Rydberg blockade on an 18-site patch of the triangular lattice, at detuning Δ = 0

18 atoms sit on a triangular grid of spacing 1:
 1   2   3   4
   5   6   7
 8   9  10  11
  12  13  14
15  16  17  18
A radius of 1.3 blockades 37 pairs. No such pair may be doubly excited. In units of half the Rabi frequency, H = −Σ σˣᵢ − Δk on the allowed configurations, where k counts excited atoms and Δ = 0. Bound the lowest energy E₀.

Bounds, including those on Hψ/ψ, ⟨k⟩ and the cliques' levels, are rounded outwards (lower ones down, upper ones up). Widths come from the printed bounds.

Keeping the blockade only inside the cliques {1,2,5}, {3,6,7}, {4}, {8}, {9,10,13}, {11}, {12,15,16}, {14,17,18} enlarges the space, which can only lower the energy. Each clique is then a superatom whose drive grows as √size, with lowest level −√3 > −1.733 and −√1 = −1, so E₀ ≥ −5×1.733 − 3×1 = −11.665.

Off-diagonal elements are ≤ 0, so E₀ ≥ min Hψ/ψ for any ψ > 0 (Barta). The N(k) configurations with k excitations leave at most F(k) atoms free to be excited. Take ψ = 0.67ᵏ. Then Hψ/ψ (last column) is lowest for an excited set that leaves the most free:
k | N | such a set | its free atoms | F | −k/0.67 − 0.67F ≥
0 | 1 | {} | {1…18} | 18 | −12.06
1 | 18 | {1} | {3,4,6…18} | 15 | −11.55
2 | 116 | {1,4} | {6,8…18} | 12 | −11.03
3 | 338 | {1,8,15} | {3,4,6,7,10,11,13,14,17,18} | 10 | −11.18
4 | 465 | {1,4,6,8} | {11,13…18} | 7 | −10.67
5 | 292 | {1,4,6,8,11} | {13,15,16,17,18} | 5 | −10.82
6 | 82 | {1,4,6,8,11,15} | {13,17,18} | 3 | −10.97
7 | 12 | {1,4,6,8,11,13,15} | {18} | 1 | −11.12
8 | 1 | {1,4,6,8,11,13,15,18} | {} | 0 | −11.95
So this ψ gives E₀ ≥ −12.06. From above, ψ = 0.55ᵏ weights the rows by N×0.3025ᵏ, mostly k = 0 (3.2%), k = 1 (17.5%), k = 2 (34.1%), k = 3 (30.1%), k = 4 (12.5%) and k = 5 (2.4%). The unrounded weights give ⟨k⟩ ≥ 2.391, so E₀ ≤ −(2/0.55)⟨k⟩ ≤ −8.69.

Now let ψ be any function of k. Barta gives E₀ ≥ −10.96 if every ratio r(k) = ψ(k+1)/ψ(k) has F(k)r(k) ≤ 10.96 − k/r(k−1). Rounding each down:
  r(0) = 10.96/18 → 0.6088
  r(1) = (10.96 − 1/0.6088)/15 → 0.6211
  r(2) = (10.96 − 2/0.6211)/12 → 0.6449
  r(3) = (10.96 − 3/0.6449)/10 → 0.6308
  r(4) = (10.96 − 4/0.6308)/7 → 0.6598
  r(5) = (10.96 − 5/0.6598)/5 → 0.6763
  r(6) = (10.96 − 6/0.6763)/3 → 0.696
  r(7) = (10.96 − 7/0.696)/1 → 0.9025
and finally 10.96 − 8/0.9025 ≈ 2.1 ≥ 0. This is a tridiagonal eigenproblem with squared off-diagonals (k+1)F(k) = 18, 30, 36, 40, 35, 30, 21, 8. Rayleigh's upper bound replaces F(k) by its mean (k+1)N(k+1)/N(k), giving 18, 2²×116/18 ≈ 25.8, 3²×338/116 ≈ 26.2, 4²×465/338 ≈ 22.0, 5²×292/465 ≈ 15.7, 6²×82/292 ≈ 10.1, 7²×12/82 ≈ 7.17, 8²×1/12 ≈ 5.33.

Or each excited atom brings its own factor:
atoms | neighbours | factor | true occupation ≈
1, 4, 15, 18 | 1: {2,5} | 0.75 | 0.33
8, 11 | 8: {5,9,12} | 0.75 | 0.32
2, 3, 16, 17 | 2: {1,3,5,6} | 0.47 | 0.09
5, 7, 12, 14 | 5: {1,2,6,8,9} | 0.47 | 0.04
6, 13 | 6: {2,3,5,7,9,10} | 0.75 | 0.17
9, 10 | 9: {5,6,8,10,12,13} | 0.47 | 0.06
Of the 1325 configurations, none is worse than the first of these three:
  none excited, all free: −8×0.75 − 10×0.47 ≥ −10.700
  {1,4,6,8,11,13,15,18} excited, none free: −8/0.75 ≥ −10.667
  {2,7,9,14,16} excited, none free: −5/0.47 ≥ −10.639
So E₀ ≥ −10.700, against −12.06 with one factor.

Barta's and Rayleigh's bounds, each optimized separately, with parameters counted after symmetry and widths relative to the 9.0985 that driving provably gains:
  ψ(k), from the two tridiagonal eigenvalues (8 parameters): [−10.9574, −8.7261], 25%
  a factor per excited atom (6 parameters): [−10.6771, −9.0652], 18%
  × a function of k (13 parameters): [−9.9363, −9.0741], 9.5%
  × a factor per free atom (18 parameters, 0.2 s): [−9.2676, −9.0962], 1.9%
  × pair factors at distance 2 in the blockade graph (31 parameters, 0.2 s): [−9.1798, −9.0975], 0.90%
  eigenvector (all 1325 configurations): [−9.0986, −9.0985]

Eigenvectors also give E₀ ≥ −8.4199 at Δ = −0.25 and −9.8855 at 0.25. By concavity in Δ, the ground state's ⟨k⟩ lies between 4(9.0985 − 8.4199) = 2.7144 and 4(9.8855 − 9.0985) = 3.148.